Raising a lower bound a few operators at a time: two C–H σ bonds and one Ge–C σ bond of methylgermane with its C–Ge bond stretched to 3.95 Å

Methylgermane (CH₆Ge, SMILES C[GeH3]), with its C–Ge bond stretched from 1.96 to 3.95 Å. Bond lengths in Å: C–H3, C–H5 1.09. We keep 6 electrons in 6 atom-centred combinations of RHF/def2-SVP orbitals, and freeze the other 38. They are 1 = sp(C→H5), 2 = s(H5), 3 = sp(C→H3), 4 = s(H3), 5 = sp(C→Ge), 6 = sp(Ge→C).

Let a_p and b_p remove an up and a down electron from orbital p, and E_pq = a_p†a_q + b_p†b_q. Then H = Σ h_pq E_pq + ½ Σ (pq|rs) (E_pq E_rs − δ_qr E_ps) is defined by these rounded integrals, with h_pq = h_qp and (pq|rs) = (qp|rs) = (rs|pq). Any others are set to zero. That can drop small repulsion integrals, apart from their mean field, which we add to h. With that and the rounding, this H is only a model of the active space. Energies are in millihartree.
h11 = −2622, h22 = −1998, h33 = −2622, h44 = −1998, h55 = −2338, h66 = −1133, h12 = −401, h13 = −137, h14 = −73, h15 = −19, h16 = 2, h23 = −73, h24 = −26, h25 = 10, h26 = −1, h34 = −400, h35 = −19, h36 = 2, h45 = 10, h46 = −1, h56 = −6
(11|11) = 799, (11|22) = 499, (11|33) = 635, (11|44) = 373, (11|55) = 554, (11|66) = 164, (22|22) = 802, (22|33) = 373, (22|44) = 266, (22|55) = 348, (22|66) = 140, (33|33) = 799, (33|44) = 498, (33|55) = 553, (33|66) = 164, (44|44) = 802, (44|55) = 348, (44|66) = 140, (55|55) = 560, (55|66) = 190, (66|66) = 382
(12|12) = 16, (13|13) = 62, (14|14) = 6, (15|15) = 54, (23|23) = 6, (25|25) = 7, (34|34) = 16, (35|35) = 54, (45|45) = 7, (56|56) = 5
(11|12) = 8, (11|13) = 26, (11|14) = 21, (11|15) = 6, (11|23) = 5, (11|24) = −6, (11|25) = −2, (11|26) = −3, (11|34) = −20, (11|35) = −24, (11|45) = 13, (11|46) = −2, (11|56) = −17, (22|12) = 28, (22|13) = 23, (22|14) = 13, (22|15) = −2, (22|16) = 2, (22|23) = −20, (22|24) = −8, (22|25) = −29, (22|26) = −7, (22|34) = −6, (22|35) = −21, (22|45) = 4, (22|56) = −3, (33|12) = −20, (33|13) = 26, (33|14) = 5, (33|15) = −24, (33|23) = 21, (33|24) = −6, (33|25) = 13, (33|26) = −2, (33|34) = 8, (33|35) = 6, (33|45) = −2, (33|46) = −3, (33|56) = −17, (44|12) = −6, (44|13) = 23, (44|14) = −20, (44|15) = −21, (44|23) = 13, (44|24) = −8, (44|25) = 4, (44|34) = 28, (44|35) = −2, (44|36) = 2, (44|45) = −29, (44|46) = −7, (44|56) = −3, (55|12) = −11, (55|13) = −4, (55|14) = 14, (55|15) = 18, (55|23) = 14, (55|24) = −4, (55|25) = 12, (55|34) = −11, (55|35) = 18, (55|45) = 12, (55|56) = −9, (66|13) = −4, (66|14) = 2, (66|15) = 8, (66|23) = 2, (66|25) = 6, (66|35) = 8, (66|45) = 5
(12|13) = 6, (12|23) = −3, (12|25) = −4, (12|35) = −5, (13|14) = −6, (13|15) = −9, (13|23) = −6, (13|25) = −5, (13|34) = 6, (13|35) = −9, (13|45) = −5, (14|15) = 6, (14|34) = −3, (14|35) = −3, (14|45) = 2, (15|16) = −4, (15|23) = −3, (15|34) = −5, (15|35) = 14, (15|36) = −2, (15|45) = 6, (16|35) = −2, (23|25) = 2, (23|35) = 6, (25|35) = 6, (34|45) = −4, (35|36) = −4

E₀ is the lowest energy of this finite-basis H for 6 electrons with total spin 0. ⟨H⟩ is linear in the moments γ_pq = ⟨E_pq⟩ and Γ(pq|rs) = ⟨E_pq E_rs⟩ − δ_qr γ_ps, the spin-free one- and two-electron reduced density matrices (RDMs). As H is real, we can take the state to be real, with γ_pq = γ_qp and Γ(pq|rs) = Γ(rs|pq) = Γ(qp|sr). Minimizing ⟨H⟩ over all values of the moments that meet a chosen set of necessary conditions is a semidefinite program, and gives a lower bound (the variational 2-RDM method, or bootstrap).

Our operators are the excitations E_pq, the triplet excitations M_pq = √6 b_p†a_q, the singlet pairs S_pq = b_q a_p + b_p a_q, the triplet pairs T_pq = √6 a_q a_p, the hole pairs S† and T†, and c_p = √2 a_p and c†. The square roots only clear fractions. Averaging a state over all directions of its spin leaves γ and Γ unchanged, so we always do so, for trial states too. Then γ and Γ determine the averages of our operators' products. Normal ordering gives
⟨E_pq†E_rs⟩ = δ_pr γ_qs + Γ(qp|rs)
⟨M_pq†M_rs⟩ = 3δ_pr γ_qs − Γ(qp|rs) − 2Γ(qs|rp)
⟨S_pq†S_rs⟩ = Γ(pr|qs) + Γ(ps|qr)
For holes, add 2δ_pq w_rs + 2δ_rs w_pq − δ_ps w_rq − δ_rq w_ps to each Γ(pq|rs), where w = δ − γ.

The N-representability conditions that we impose are:
- Sum rules, two for the number of electrons and one for the total spin: Σ γ_pp = 6, Σ_r Γ(pq|rr) = 5γ_pq and Σ_r Γ(pr|rq) = −γ_pq.
- Box bounds: 0 ≤ γ_pp ≤ 2, 0 ≤ Γ(pp|qq) ≤ 4, and any other γ is within ±1 and Γ within ±2.
- ⟨A†A⟩ ≥ 0 for each single operator A above.
- The square O†O has ⟨O†O⟩ ≥ 0 for every real combination O of the operators in a chosen basis, so that their moment matrix ⟨A†B⟩ is positive semidefinite. It has a block for each type of operator, and the constant 1 counts as type E. Complete blocks give the P (S, T), Q (S†, T†) and G (E, M) conditions.

This H is small enough to diagonalize, so we do that first. To make a trial state, we take the main kets of the exact lowest state, and optimize and round their amplitudes. This trial state, which we don't normalize, gives an upper bound. In its kets, pq creates the singlet pair a_p†b_q† + a_q†b_p†, and pp creates a_p†b_p†.
ψ = 20|11 34 56⟩ + 20|12 33 56⟩ + 20|12 34 56⟩ + 17|11 33 56⟩ + 15|11 44 56⟩ + 15|12 44 56⟩ + 15|22 33 56⟩ + 15|22 34 56⟩ + 10|22 44 56⟩ + 7|11 33 66⟩ + 7|11 34 66⟩ + 7|12 33 66⟩ + 7|12 34 55⟩ + 6|11 34 55⟩ + 6|12 33 55⟩ + 6|12 34 66⟩ + 6|12 44 55⟩ + 6|22 34 55⟩ + 5|11 33 55⟩ + 5|11 44 55⟩ + 5|22 33 55⟩ + 4|11 44 66⟩ + 4|12 44 66⟩ + 4|22 33 66⟩ + 4|22 34 66⟩ + 4|22 44 55⟩ − 2|11 26 33⟩ − 2|11 26 34⟩ − 2|11 33 46⟩ − 2|12 33 46⟩ + 2|22 44 66⟩ − |11 26 44⟩ + |11 35 46⟩ + |11 36 44⟩ + |12 36 44⟩ + |14 25 36⟩ + |15 26 33⟩ + |16 22 33⟩ + |16 22 34⟩ + |16 23 45⟩ − |22 33 46⟩
Its energy is U ≈ −8969.195, and its correlation energy, counted from the determinant of its most occupied natural orbitals, is 105. The orbitals hold 1.10, 0.90, 1.10, 0.90, 1.00 and 0.99 electrons, each rounded separately. By the gap we mean U minus the lower bound, and by a gain or loss a rise or fall of the lower bound. We also solve with complete blocks beforehand, and use that bound and E₀ to judge our progress and decide when to stop.

We start with these operators in the basis:
Complete blocks: S, T†
The bound is then −9851.

At each step we look for single operators or small groups that would rule out the current minimizer, and shortlist them, mainly by cheap estimates that use ψ. We try each candidate by solving again, and keep the one that raises the bound most per operator. Those that we show or work through are picked afterwards: the winner, and a sample that favours large gains and violations. Choices are made before rounding, and ties or very near ties are broken arbitrarily. Gains, losses and computed bounds follow from the rounded gaps, so a very small gain or loss shows as zero. Moments, matrix entries, weights and other diagnostics are each rounded from unrounded values, so they can disagree in the last digits, or show as zero when small. Numbers are computed in floating point unless they are called proved. Proved bounds are rounded outwards, and the windows between them come from the printed numbers, as do percentages. By the minimizer we mean the optimal moments, taken near their analytic centre if they aren't unique.

The dual solution is a certificate: it writes ⟨H⟩ as the bound plus nonnegative terms, such as weighted squares. A term's slack is its value in ψ, so the slacks add up to the gap and show where the bound, or ψ, falls short. In a tight certificate, an operator's square can therefore have a large weight only if the operator nearly annihilates ψ. A certificate's split into squares isn't unique, so squares that we quote in different places can come from different splits. If a square averages to −v at the minimizer, forcing it up to zero should raise the bound by about kv²/2, where k is its stiffness. A new operator often gains more than that, since it allows other squares too. One extra solve gives the stiffness of every square: 1/k = gᵀ(∇²Φ)⁻¹g, where g is the gradient of that average with respect to the independent moments, and Φ = −μ Σ log det is the interior-point solver's barrier, summed over the blocks and scalar inequalities, at the central path's point with μ = gap/200.

Step 1. The gap is 882. We try 12 candidates, and show 10.
Slack in each block or other part of the certificate, leaving out any that rounds to zero: single operators 31, S 720, T† 131.
(a) The minimizer has Γ(12|22) = 0.00 (0.43 in ψ; coefficient 56 in ⟨H⟩, counting every term with this moment), Γ(22|22) = 0.00 (0.31 in ψ), Γ(11|22) = 0.01 (0.59 in ψ), γ11 = 1.00, γ12 = 0.94, γ22 = 1.00 and Γ(12|21) = 0.01. For O = S12† + S22†,
⟨O†O⟩ = [2 − γ11 − γ22 + Γ(11|22) + Γ(12|21)] + [4 − 4γ22 + 2Γ(22|22)] + 2[2Γ(12|22) − 2γ12] = 0.02 + 0.00 − 3.76 = −3.74, against 0.01 in ψ.
Adding S12† and S22† would give the enlarged matrix the lowest eigenvalue −1.9, whose eigenvector's square has stiffness 240, which suggests a gain of 433. They gain 211.
(b) The minimizer has Γ(22|44) = 1.53 (0.79 in ψ) and Γ(11|44) = 1.62 (1.01 in ψ). For A = M14 and B = M24,
⟨A†A⟩ = 3γ44 − 2Γ(11|44) − Γ(14|41) = 0
⟨A†B⟩ = −2Γ(12|44) − Γ(14|42) = −2.42, ⟨B†B⟩ = 3γ44 − 2Γ(22|44) − Γ(24|42) = 0.22
So O = A + B has ⟨O†O⟩ = −4.6, against 0.08 in ψ.
Adding M14 and M24 would give eigenvalue −2.3 and stiffness 58, so we expect 153. They gain 111.
Gains from other candidates: M13 and M24 → 98; M14 and M23 → 172; M31 and M42 → 98; M32 and M41 → 172; M32 and M42 → 111; S11† and S12† → 160; S33† and S34† → 160; S34† and S44† → 211.
We keep S12† and S22†. The operator S12† + 0.9 S22† puts an electron into the bonding combination of sp(C→H5) and s(H5), φ1 + 0.9φ2 (where φ_p is orbital p), which already holds 1.98 electrons. So its square averages to only 0.031 in ψ, against 1.2 for S12† alone. The new certificate has S12† in the square of S12† + 0.88 S22†, with weight 90, and its cross terms with S12† supply −320 of the coefficient −802 of γ12 in ⟨H⟩.

Step 2. The gap is 671. We try 24 candidates, and show 9.
(a) The minimizer has Γ(33|34) = 0.00 (0.55 in ψ; coefficient 16 in ⟨H⟩) and Γ(34|44) = 0.00 (0.43 in ψ; coefficient 56 in ⟨H⟩). For A = S34†, B = S33† and C = S44†,
⟨A†A⟩ = 2 − γ33 − γ44 + Γ(33|44) + Γ(34|43) = 0.01
⟨A†B⟩ = −2γ34 + 2Γ(33|34) = −1.88, ⟨B†B⟩ = 4 − 4γ33 + 2Γ(33|33) = 0.03
⟨A†C⟩ = −2γ34 + 2Γ(34|44) = −1.88, ⟨B†C⟩ = 2Γ(34|34) = 0.00, ⟨C†C⟩ = 4 − 4γ44 + 2Γ(44|44) = 0
So O = A + 0.7B + 0.7C has ⟨O†O⟩ = −5.2, against 0.03 in ψ.
Adding S33†, S34† and S44† would give eigenvalue −2.6 and stiffness 110, so we expect 372. They gain 214, and separately they gain 0, 0 and 1.
(b) The minimizer has Γ(34|44) = 0.00 (0.43 in ψ; coefficient 56 in ⟨H⟩), Γ(44|44) = 0.02 (0.31 in ψ), Γ(34|43) = −0.01 (0.58 in ψ; coefficient 16 in ⟨H⟩), γ33 = 0.99, γ34 = 0.94, γ44 = 1.01 and Γ(33|44) = 0.02. For O = S34† + S44†,
⟨O†O⟩ = [2 − γ33 − γ44 + Γ(33|44) + Γ(34|43)] + [4 − 4γ44 + 2Γ(44|44)] + 2[2Γ(34|44) − 2γ34] = 0.01 + 0.00 − 3.76 = −3.75, against 0.01 in ψ.
Adding S34† and S44† would give eigenvalue −1.9 and stiffness 190, so we expect 343. They gain 184, and separately they gain 0 and 1.
(c) The minimizer has Γ(33|34) = 0.00 (0.55 in ψ; coefficient 16 in ⟨H⟩) and Γ(33|33) = 0.00 (0.52 in ψ). For O = S33† + S34†,
⟨O†O⟩ = [4 − 4γ33 + 2Γ(33|33)] + [2 − γ33 − γ44 + Γ(33|44) + Γ(34|43)] + 2[2Γ(33|34) − 2γ34] = 0.04 + 0.01 − 3.76 = −3.71, against 0.09 in ψ.
Adding S33† and S34† would give eigenvalue −1.9 and stiffness 120, so we expect 217. They gain 128, and separately they gain 0 and 0.
Gains from other candidates: M32 and M41 → 64; S11† → 55; S13† → 5; S14† → 7; S44† → 1; S56† → 1.
We keep S34† and S44†. The operator S34† + 0.9 S44† puts an electron into the bonding combination of sp(C→H3) and s(H3), φ3 + 0.9φ4, which already holds 1.98 electrons. So its square averages to only 0.031 in ψ, against 1.2 for S34† alone. The new certificate has S34† in the square of S34† + 0.97 S44† − 0.04 S12† + …, with weight 68, and its cross terms with S34† supply −263 of the coefficient −800 of γ34 in ⟨H⟩.

Step 3. The gap is 487. We try 24 candidates, and show 9.
Slack by part: single operators 53, S 265, S† 2, T† 167.
Terms with most slack, taking at most one from each block: the square of S11 + S33 + 0.86 S13 − 0.41 S45 + … with weight 22 has 101; the square of T13† − 0.41 T15† + 0.4 T35† + 0.26 T26† + … with weight 32 has 44.
(a) The minimizer has Γ(11|12) = 0.22 (0.55 in ψ; coefficient 16 in ⟨H⟩) and Γ(11|11) = 0.11 (0.52 in ψ). For A = S11† and B = S12†,
⟨A†A⟩ = 4 − 4γ11 + 2Γ(11|11) = 0
⟨A†B⟩ = −2γ12 + 2Γ(11|12) = −1.22, ⟨B†B⟩ = 2 − γ11 − γ22 + Γ(11|22) + Γ(12|21) = 0.99
So O = A + 0.7B has ⟨O†O⟩ = −1.2, against less than 0.01 in ψ.
Adding S11† would give eigenvalue −0.89 and stiffness 100, so we expect 40. It gains 30.
(b) The minimizer has Γ(33|66) = 1.76 (1.11 in ψ), Γ(11|66) = 1.76 (1.11 in ψ), Γ(11|33) = 0.72 (1.20 in ψ), γ11 = 1.06, γ33 = 1.06, γ66 = 1.00, Γ(11|11) = 0.11, Γ(33|33) = 0.11 and Γ(66|66) = 0.00. For O = E66 − 0.6 E11 − 0.6 E33,
⟨O†O⟩ = [γ66 + Γ(66|66)] + 0.36[γ11 + Γ(11|11)] + 0.36[γ33 + Γ(33|33)] − 1.2Γ(11|66) − 1.2Γ(33|66) + 0.72Γ(11|33) = 1.00 + 0.42 + 0.42 − 2.11 − 2.11 + 0.52 = −1.86, against 0.46 in ψ.
Adding E11, E33 and E66 would give eigenvalue −1.1 and stiffness 240, so we expect 145. They gain 91.
(c) The minimizer has Γ(13|66) = 0.76 (0.00 in ψ; coefficient −8 in ⟨H⟩) and Γ(35|66) = −0.84 (0.03 in ψ; coefficient 16 in ⟨H⟩). For A = M16, B = M36 and C = M56,
⟨A†A⟩ = 3γ66 − 2Γ(11|66) − Γ(16|61) = 0
⟨A†B⟩ = −2Γ(13|66) − Γ(16|63) = −2.00, ⟨B†B⟩ = 3γ66 − 2Γ(33|66) − Γ(36|63) = 0
⟨A†C⟩ = −2Γ(15|66) − Γ(16|65) = 1.87, ⟨B†C⟩ = −2Γ(35|66) − Γ(36|65) = 1.88, ⟨C†C⟩ = 3γ66 − 2Γ(55|66) − Γ(56|65) = 0.92
So O = A + B − 0.8C has ⟨O†O⟩ = −9.4, against 3.1 in ψ.
Adding M16, M36 and M56 would give eigenvalue −3.6 and stiffness 12, so we expect 78. They gain 41.
Gains from other candidates: E11, E44 and E66 → 62; M16 and M36 → 19; S16† → 3; S33† → 30; S36† → 3; S46† → 3.
We keep E11, E33 and E66. The new certificate has E11 in the square of E66 − 0.69 E11 − 0.23 E33, with weight 83.

Step 4. The gap is 396. We try 30 candidates, and show 12.
(a) The minimizer has Γ(11|12) = 0.29 (0.55 in ψ; coefficient 16 in ⟨H⟩), Γ(11|11) = 0.18 (0.52 in ψ), γ11 = 1.07, γ12 = 0.87, γ22 = 0.85, Γ(11|22) = 0.48 and Γ(12|21) = 0.48. For O = S11† + 0.7 S12†,
⟨O†O⟩ = [4 − 4γ11 + 2Γ(11|11)] + 0.49[2 − γ11 − γ22 + Γ(11|22) + Γ(12|21)] + 1.4[2Γ(11|12) − 2γ12] = 0.08 + 0.51 − 1.62 = −1.03, against less than 0.01 in ψ.
Adding S11† would give eigenvalue −0.75 and stiffness 82, so we expect 23. It gains 21.
(b) The minimizer has Γ(22|33) = 1.62 (1.01 in ψ), γ33 = 1.07, Γ(22|22) = 0.25 and Γ(33|33) = 0.18. For O = E22 − E33,
⟨O†O⟩ = [γ22 + Γ(22|22)] + [γ33 + Γ(33|33)] − 2Γ(22|33) = 1.10 + 1.25 − 3.24 = −0.89, against 0.81 in ψ.
Adding E22 would give eigenvalue −0.65 and stiffness 180, so we expect 38. It gains 27.
(c) The minimizer has Γ(35|66) = −0.96 (0.03 in ψ; coefficient 16 in ⟨H⟩) and Γ(15|66) = −0.95 (0.03 in ψ; coefficient 16 in ⟨H⟩). For A = E66, B = E15, C = E35 and D = E11,
⟨A†A⟩ = γ66 + Γ(66|66) = 1.06
⟨A†B⟩ = Γ(15|66) = −0.95, ⟨B†B⟩ = γ55 + Γ(15|51) = 0.80
⟨A†C⟩ = Γ(35|66) = −0.96, ⟨B†C⟩ = Γ(15|53) = −0.27, ⟨C†C⟩ = γ55 + Γ(35|53) = 0.81
⟨A†D⟩ = Γ(11|66) = 1.15, ⟨B†D⟩ = γ15 + Γ(11|15) = 0.11, ⟨C†D⟩ = Γ(11|35) = 0.26, ⟨D†D⟩ = γ11 + Γ(11|11) = 1.26
So O = A + 0.7B + 0.7C − 0.6D has ⟨O†O⟩ = −2.3, against 0.76 in ψ.
Adding E15 and E35 would give eigenvalue −1.1 and stiffness 120, so we expect 73. They gain 59, and separately they gain 25 and 26.
Gains from other candidates: E13 → 19; E15 and E53 → 59; E31 → 19; E32 → 6; E35 → 26; E35 and E51 → 59; E55 → 26; M16, M36 and M56 → 36; S36† → 1.
We keep E15 and E35. The new certificate has E15 in the square of E66 − 0.45 E11 − 0.45 E33 + 0.2 E15 + …, with weight 122, and its cross terms with E15 supply −22 of the coefficient −48 of Γ(15|33) in ⟨H⟩.

Step 5. The gap is 337. We try 31 candidates, and show 8.
Terms with most slack: the square of S33 + 0.99 S11 + 0.8 S55 + 0.44 S24 + … with weight 25 has 60; the square of T35† − 0.99 T15† − 0.92 T13† + 0.52 T34† + … with weight 12 has 45.
(a) The minimizer has Γ(34|66) = 1.10 (0.96 in ψ; coefficient 0 in ⟨H⟩), Γ(33|34) = 0.32 (0.55 in ψ; coefficient 16 in ⟨H⟩), Γ(33|33) = 0.21 (0.52 in ψ), γ33 = 1.10, γ66 = 1.01, Γ(33|66) = 1.13, Γ(34|43) = 0.49 and Γ(66|66) = 0.01. For O = E66 − 0.6 E33 − 0.5 E43,
⟨O†O⟩ = [γ66 + Γ(66|66)] + 0.36[γ33 + Γ(33|33)] + 0.25[γ33 + Γ(34|43)] − 1.2Γ(33|66) − Γ(34|66) + 0.6Γ(33|34) = 1.02 + 0.47 + 0.40 − 1.36 − 1.10 + 0.19 = −0.38, against 0.12 in ψ.
Adding E43 would give eigenvalue −0.27 and stiffness 400, so we expect 15. It gains 16.
(b) The minimizer has Γ(22|33) = 1.64 (1.01 in ψ), Γ(11|44) = 1.64 (1.01 in ψ), γ11 = 1.09, γ22 = 0.82, Γ(12|34) = 0.96, Γ(14|32) = −0.45, Γ(14|41) = −0.82 and Γ(23|32) = −0.82. For O = M32 + 0.8 M41,
⟨O†O⟩ = [3γ22 − 2Γ(22|33) − Γ(23|32)] + 0.64[3γ11 − 2Γ(11|44) − Γ(14|41)] − 1.6[2Γ(12|34) + Γ(14|32)] = 0.00 + 0.52 − 2.35 = −1.83, against 0.11 in ψ.
Adding M32 and M41 would give eigenvalue −1.1 and stiffness 83, so we expect 50. They gain 35.
(c) The minimizer has Γ(56|65) = −0.51 (0.89 in ψ; coefficient 5 in ⟨H⟩), Γ(56|66) = −0.07 (0.28 in ψ; coefficient 0 in ⟨H⟩) and Γ(33|56) = 0.81. For O = E33 − E56 − 0.8 E66,
⟨O†O⟩ = [γ33 + Γ(33|33)] + [γ66 + Γ(56|65)] + 0.64[γ66 + Γ(66|66)] − 2Γ(33|56) − 1.6Γ(33|66) + 1.6Γ(56|66) = 1.31 + 0.50 + 0.65 − 1.62 − 1.81 − 0.11 = −1.08, against 1.6 in ψ.
Adding E56 would give eigenvalue −0.76 and stiffness 85, so we expect 25. It gains 33.
Gains from other candidates: E22 → 30; E44 → 30; S16† → 6; S36† → 5; T15, T25 and T35 → 11.
We keep E56, which moves an electron from sp(Ge→C) to sp(C→Ge). The new certificate has E56 in the square of E66 − 0.49 E33 − 0.48 E11 + 0.21 E56 + …, with weight 118, and its cross terms with E56 supply −24 of the coefficient −34 of Γ(33|56) in ⟨H⟩.

Step 6. The gap is 304. We try 32 candidates, and show 10.
(a) The minimizer has Γ(55|55) = 1.08 (0.10 in ψ), Γ(55|56) = 0.76 (0.30 in ψ; coefficient −18 in ⟨H⟩), Γ(55|66) = 1.95 (0.90 in ψ), γ55 = 1.10 and Γ(56|65) = −0.79. For O = M55 + M65,
⟨O†O⟩ = [3γ55 − 3Γ(55|55)] + [3γ55 − 2Γ(55|66) − Γ(56|65)] − 6Γ(55|56) = 0.06 + 0.19 − 4.56 = −4.31, against 1.2 in ψ.
Adding M55 and M65 would give eigenvalue −2.2 and stiffness 5.1, so we expect 12. They gain 7.
(b) The minimizer has Γ(22|33) = 1.67 (1.01 in ψ), γ22 = 0.84, γ33 = 1.10, Γ(22|22) = 0.24 and Γ(33|33) = 0.24. For O = E22 − 0.9 E33,
⟨O†O⟩ = [γ22 + Γ(22|22)] + 0.81[γ33 + Γ(33|33)] − 1.8Γ(22|33) = 1.08 + 1.09 − 3.01 = −0.84, against 0.70 in ψ.
Adding E22 would give eigenvalue −0.81 and stiffness 130, so we expect 43. It gains 32.
Gains from other candidates: E13 → 18; E31 → 18; E41 → 13; E43 → 16; E65 → 6; M14 and M23 → 52; M32 and M41 → 52; S33† → 15.
We keep E22, which counts the electrons in s(H5). The sum E11 + E22 counts the electrons in sp(C→H5) and s(H5) together, and that number fluctuates much less than its parts: its variance is 0.0029 in ψ, against 0.40 for E22 alone. The new certificate has E22 in the square of E33 − 0.74 E22 − 0.62 E11 + 0.29 E35 + …, with weight 32, and its cross terms with E22 supply −14 of the coefficient −42 of Γ(22|35) in ⟨H⟩.

Step 7. The gap is 272.1. We try 30 candidates, and show 9.
Slack by part: single operators 12, E 44, S 147, S† 1, T† 68.
(a) The minimizer has Γ(11|44) = 1.73 (1.01 in ψ). For A = M14 and B = M23,
⟨A†A⟩ = 3γ44 − 2Γ(11|44) − Γ(14|41) = 0
⟨A†B⟩ = −2Γ(12|34) − Γ(14|32) = −1.58, ⟨B†B⟩ = 3γ33 − 2Γ(22|33) − Γ(23|32) = 1.51
So O = A + 0.6B has ⟨O†O⟩ = −1.4, against 0.16 in ψ.
Adding M14 and M23 would give eigenvalue −1.0 and stiffness 89, so we expect 45. They gain 32.2.
(b) The minimizer has Γ(11|44) = 1.73 (1.01 in ψ), γ11 = 1.10, γ44 = 0.86, Γ(11|11) = 0.25 and Γ(44|44) = 0.25. For O = E44 − 0.9 E11,
⟨O†O⟩ = [γ44 + Γ(44|44)] + 0.81[γ11 + Γ(11|11)] − 1.8Γ(11|44) = 1.11 + 1.09 − 3.11 = −0.91, against 0.70 in ψ.
Adding E44 would give eigenvalue −0.83 and stiffness 140, so we expect 48. It gains 38.2.
Gains from other candidates: the constant → 21.5; E14 and E23 → 28.2; E45 → 5.8; E53 → 6.5; M55 and M65 → 6.8; S45† → 8.4; S55† → 14.6.
We keep E44, which counts the electrons in s(H3). The sum E33 + E44 counts the electrons in sp(C→H3) and s(H3) together, and that number fluctuates much less than its parts: its variance is 0.0029 in ψ, against 0.40 for E44 alone. The new certificate has E44 in the square of E11 − 0.96 E44 − 0.92 E33 + 0.35 E15 + …, with weight 27, and its cross terms with E44 supply −18 of the coefficient −42 of Γ(15|44) in ⟨H⟩.

Step 8. The gap is 233.9. We try 31 candidates, and show 10.
Terms with most slack: the square of S33 + S11 + 0.83 S55 + 0.62 S22 + … with weight 13 has 46; the square of T15† − T35† + 0.78 T13† − 0.41 T34† + … with weight 12 has 32; the square of E66 − 0.55 E11 − 0.55 E33 + 0.26 E56 + … with weight 94 has 28.
(a) The minimizer has Γ(56|66) = 0.22 (0.28 in ψ; coefficient 0 in ⟨H⟩), Γ(66|66) = 0.054 (0.09 in ψ), γ56 = 0.63 (0.58 in ψ; coefficient −12 in ⟨H⟩), γ66 = 0.990 and Γ(56|65) = 0.64. For O = E66 + 0.3 E56 − 1.2,
⟨O†O⟩ = [γ66 + Γ(66|66)] + 0.09[γ66 + Γ(56|65)] + 1.44 + 0.6Γ(56|66) − 2.4γ66 − 0.72γ56 = 1.044 + 0.147 + 1.440 + 0.132 − 2.376 − 0.454 = −0.067, against 0.057 in ψ.
Adding the constant would give eigenvalue −0.12 and stiffness 1700, so we expect 12. It gains 37.0.
(b) The minimizer has Γ(35|45) = −0.44 (0.00 in ψ; coefficient 0 in ⟨H⟩) and Γ(45|45) = −0.29 (0.00 in ψ; coefficient 7 in ⟨H⟩). For A = S34†, B = S44† and C = S55†,
⟨A†A⟩ = 2 − γ33 − γ44 + Γ(33|44) + Γ(34|43) = 1.23
⟨A†B⟩ = −2γ34 + 2Γ(34|44) = −1.11, ⟨B†B⟩ = 4 − 4γ44 + 2Γ(44|44) = 1.01
⟨A†C⟩ = 2Γ(35|45) = −0.87, ⟨B†C⟩ = 2Γ(45|45) = −0.57, ⟨C†C⟩ = 4 − 4γ55 + 2Γ(55|55) = 0.81
So O = A + B + C has ⟨O†O⟩ = −2.1, against 0.21 in ψ.
Adding S55† would give eigenvalue −1.1 and stiffness 55, so we expect 33. It gains 22.6.
Gains from other candidates: E23 → 16.2; E43 → 9.0; E51 → 8.4; E55 → 37.0; S24† → 7.0; S35† → 15.5; S56† → 4.1; T13 and T24 → 7.6.
We keep the constant.

Step 9. The gap is 196.9. We try 30 candidates, and show 7.
Slack by part: E 55, S 116, S† 1, T† 25.
The off-diagonal moments that lower the minimizer's energy most, relative to ψ, are Γ(35|35) = −0.36 (0.00 in ψ; coefficient 54 in ⟨H⟩), Γ(15|15) = −0.35 (0.00 in ψ; coefficient 54 in ⟨H⟩), Γ(35|55) = −0.30 (0.00 in ψ; coefficient 36 in ⟨H⟩) and Γ(15|55) = −0.29 (0.00 in ψ; coefficient 36 in ⟨H⟩).
add | lowest eigenvector of the enlarged matrix | eigenvalue −v | eigenvector's square in ψ | k | kv²/2 | gain
E14 | 0.6 E14 − 0.6 E66 − 0.3 E56 + 0.3 E11 + … | −0.51 | 0.26 | 49 | 6.4 | 7.8
E25 | 0.6 E25 + 0.5 E15 + 0.4 E66 − 0.3 E33 + … | −0.53 | 0.078 | 53 | 7.4 | 15.4
E25, E52 | 0.5 E25 + 0.5 E52 + 0.4 E15 + 0.4 E66 + … | −0.92 | 0.16 | 25 | 11 | 19.9
E45 | 0.6 E45 + 0.5 E35 + 0.4 E66 − 0.3 E11 + … | −0.49 | 0.074 | 54 | 6.5 | 14.3
S23† | 0.5 S44† + 0.5 S22† + 0.5 S34† + 0.4 S23† + … | −0.12 | 0.078 | 280 | 2.0 | 4.4
S35† | 0.7 S35† − 0.4 S22† − 0.4 S44† − 0.4 S34† + … | −0.42 | 0.18 | 67 | 5.9 | 6.1
S55† | 0.6 S55† + 0.4 S34† + 0.4 S44† + 0.4 S12† + … | −1.0 | 0.06 | 60 | 30 | 16.5
We keep S55†, which puts a singlet pair into sp(C→Ge).

In tables, O combines the new operators, and perhaps some already in the basis, so that its square has a negative average at the minimizer.

Steps 10 to 28, showing only what we keep:
step | gap | add | O | ⟨O†O⟩ | in ψ | gain
10 | 180.4 | E31 | E66 − 0.6 E11 − 0.6 E31 − 0.5 E22 + 0.2 E56 | −0.20 | 0.22 | 16.5
11 | 163.9 | E14, E45 | E35 + 0.9 E45 − 0.6 E14 | −0.82 | 0.17 | 30.5
12 | 133.4 | E34 | E34 − 0.8 E11 + 0.8 E44 − 0.7 E33 | −0.46 | 0.31 | 12.8
13 | 120.6 | E13 | E14 − 0.9 E13 + 0.5 E56 − 0.3 E22 | −0.44 | 0.45 | 10.1
14 | 110.5 | E43 | E33 − E66 + 0.6 E43 − 0.5 E22 − 0.2 E56 | −0.32 | 0.15 | 9.9
15 | 100.6 | E25 | E15 + 0.9 E25 − 0.4 E31 | −0.33 | 0.10 | 11.0
16 | 89.6 | E65 | E14 − 0.9 E13 − 0.5 E65 + 0.4 E66 | −0.36 | 0.32 | 9.2
17 | 80.4 | E23 | E23 − E66 + 0.9 E14 + 0.7 E11 | −0.49 | 0.44 | 7.4
18 | 73.0 | E21 | E66 − 0.9 E11 − 0.8 E21 + 0.7 E22 + 0.3 E56 | −0.46 | 0.20 | 7.3
19 | 65.7 | E12 | E33 − 0.9 E22 − 0.6 E12 + 0.6 E43 − 0.3 E66 | −0.15 | 0.055 | 10.8
20 | 54.9 | E51 | E35 + 0.8 E45 + 0.7 E51 | −0.37 | 0.27 | 5.1
21 | 49.8 | E42 | E31 + 0.9 E13 + 0.9 E42 + 0.7 E23 | −0.25 | 0.042 | 5.1
22 | 44.7 | S56† | S12† + S22† − 0.6 S56† | −1.0 | 0.66 | 4.5
23 | 40.2 | E64 | E15 + 0.8 E25 − 0.8 E64 | −0.46 | 0.29 | 3.1
24 | 37.1 | E41 | E31 + 0.8 E13 + 0.8 E41 + 0.6 E23 | −0.11 | 0.042 | 2.3
25 | 34.8 | E24 | E24 − 0.8 E23 − 0.4 E64 | −0.070 | 0.095 | 1.9
26 | 32.9 | E32 | E32 + 0.9 E42 − 0.2 E64 − 0.1 E56 | −0.072 | 0.053 | 1.9
27 | 31.0 | E53 | E15 + 0.8 E25 + 0.7 E13 + 0.6 E23 + 0.6 E53 + 0.5 E64 | −0.11 | 0.15 | 2.0
28 | 29.01 | S66† | S66† + 0.8 S55† + 0.6 S56† | −0.33 | 0.018 | 1.32

With 34 operators added, the bound is −8996.89 and the gap is 27.69. We stop here to keep the program small.

To judge what completing one block would gain, we can add up kv²/2 over the negative eigenvectors that it would have at the last minimizer:
block | lowest eigenvalue | Σ kv²/2 | gain
E | −0.29 | 3.0 | 5.59
M | −0.86 | 3.5 | 12.58
S† | −0.45 | 2.6 | 8.72
T | −0.15 | 0.65 | 1.53
Completing every block, which gives all of P, Q and G, would leave a gap of 10.09. Adding the T1 and T2 conditions as well, ⟨O†O + OO†⟩ ≥ 0 for every cubic O, would leave 4.15.

To see which of the first 18 choices still matter, we take each out of the final basis in turn:
operators | gain when added | loss if removed now
S12†, S22† | 211 | 2.7
S34†, S44† | 184 | 2.3
E11, E33, E66 | 91 | 219.1
E15, E35 | 59 | 35.5
E56 | 33 | 4.1
E22 | 32 | 27.9
E44 | 38.2 | 28.0
1 | 37.0 | 25.7
S55† | 16.5 | 3.9
E31 | 16.5 | 3.6
E14, E45 | 30.5 | 11.0
E34 | 12.8 | 11.0
E13 | 10.1 | 3.9
E43 | 9.9 | 14.3
E25 | 11.0 | 10.2
E65 | 9.2 | 1.83
E23 | 7.4 | 3.0
E21 | 7.3 | 14.3

The sum-of-squares certificate for the conditions that we chose, rounded to rational numbers and verified in exact arithmetic, proves E₀ ≥ −8996.89. These are some of its main squares:
weight | operator | slack
144 | E33 + 0.38 E43 − 0.36 E34 − 1.15 + … | 1.2
139 | E44 + 0.49 E34 − 0.27 E43 − 1.05 + … | 2.3
135 | E11 + 0.38 E21 + 0.35 E31 − 1.12 + … | 1.2
88 | S22 − 0.89 S12 + 0.27 S11 + 0.17 S44 + … | 1.7
82 | S44 − 0.92 S34 + 0.3 S33 + 0.05 S12 + … | 1.5
46 | S22† + 0.88 S12† + 0.1 S55† + 0.1 S44† + … | 0.6
The operator E33 − 1.1 E34 takes an electron from the antibonding combination of sp(C→H3) and s(H3), φ3 − 1.1φ4, which holds only 0.02 electrons. So its square averages to only 0.066 in ψ, against 1.6 for E33 alone.

With the trial state, we have proved −8996.89 ≤ E₀ ≤ −8969.19, a window of 27.70, or 26% of ψ's correlation energy. Our earlier diagonalization gave E₀ ≈ −8973.27, so the lower bound is off by 23.62 and the upper by 4.08.